A Delsarte–Yudin test of the tensor product of simplices with 3, 5 and 5 vertices as a ground state of −ln r on S³¹

N = 75 classical particles lie on the unit sphere in ℝ³², and r is the chord between two. The energy E sums −ln r over all 2775 pairs, and E₀ is its minimum. The candidate is the tensor products of unit vectors to the vertices of regular simplices of 3, 5 and 5 points.

Bounds are rounded outwards (lower ones down, upper ones up). Unlike other decimals, differences from a bound (also as percentages) use its printed value, and shares of the slack are rounded so that they add up.

Inner products multiply. Changing a factor contributes −1/2, −1/4 and −1/4 respectively, in 2, 4 and 4 ways.

With t = x·y = 1 − r²/2, a pair has f(t) = −½ ln(2 − 2t). The zonal polynomials of S³¹ are P₁ = t, P₂ = (32t² − 1)/31, P₃ = (34t³ − 3t)/31, P₄ = (408t⁴ − 68t² + 1)/341, … Decimals are calculated from unrounded values, and then rounded.
t | partners n | f | P₂ | P₃ | P₄
−1/2 | 2 | −0.5493061 | 7/31 | −11/124 | 19/682
−1/4 | 8 | −0.4581454 | 1/31 | 7/992 | −53/10912
−1/32 | 32 | −0.3619594 | −1/32 | 49/16384 | 359/131072
1/16 | 16 | −0.3143043 | −7/248 | −367/63488 | 6067/2793472
1/8 | 16 | −0.2798079 | −1/62 | −79/7936 | 19/174592
So E/N = ½ Σ n f = −12.92614. The candidate's structure factors S_k = 1 + Σ n P_k are S₁ = 0, S₂ = 0, S₃ = 11475/15872, S₄ = 1.1410, so it's a 2-design. Any configuration's S_k are sums of squares, and for h = Σ c_k P_k,
2E/N = 75c₀ − h(1) + Σ n (f − h) + Σ_(k≥1) c_k S_k.
A bound needs h ≤ f and c₁, c₂, … ≥ 0.

In an ideal 3-design, the 74 partners would have Σt = −1, Σt² = 43/32, Σt³ = −1. Gauss quadrature puts them at the roots of 1344t² + 992t − 11, that is at −0.749, 0.0109, with weights 2.38, 71.62. Let h touch f nearby. The divided differences of f at −2/3, −2/3, 0, 0 are
order 0: −0.6019864, −0.6019864, −0.3465736, −0.3465736
order 1: 0.3, 0.3831192, 0.5
order 2: 0.1246788, 0.1753212
order 3: 0.07596352
Newton's products expand as
t + 2/3 = 2/3 + P₁
(t + 2/3)² = 137/288 + (4/3) P₁ + (31/32) P₂
(t + 2/3)²t = 1/24 + (163/306) P₁ + (31/24) P₂ + (31/34) P₃
So h = −0.3395122 + 0.5067027 P₁ + 0.2189022 P₂ + 0.06926086 P₃. The slack f − h = (t + 2/3)²t² f⁽⁴⁾(ξ)/24 is nonnegative, like every derivative of f. Hence E₀/N ≥ (75c₀ − h(1))/2 ≈ (75 × (−0.3395122) − 0.45535)/2, and
−12.9594 ≤ E₀/N ≤ −12.9261.

These bounds differ by 0.0333, which is 8.2% of the 0.406 saved over random positions. Of the slack, 0.8% comes from t = −1/2, 5.9% from t = −1/4, 1.0% from t = −1/32, 2.9% from t = 1/16, 14.1% from t = 1/8 and 75.3% from S₃. The candidate is not a ground state: numerical descent reaches a verified E/N ≤ −12.9533, which is below the candidate's E/N by 0.0272, or 82% of the gap. So −12.9594 ≤ E₀/N ≤ −12.9533.

Lower degrees give −13.08 (degree 1, contacts at −0.014) and −12.971 (degree 2, contacts at −1, 0.005).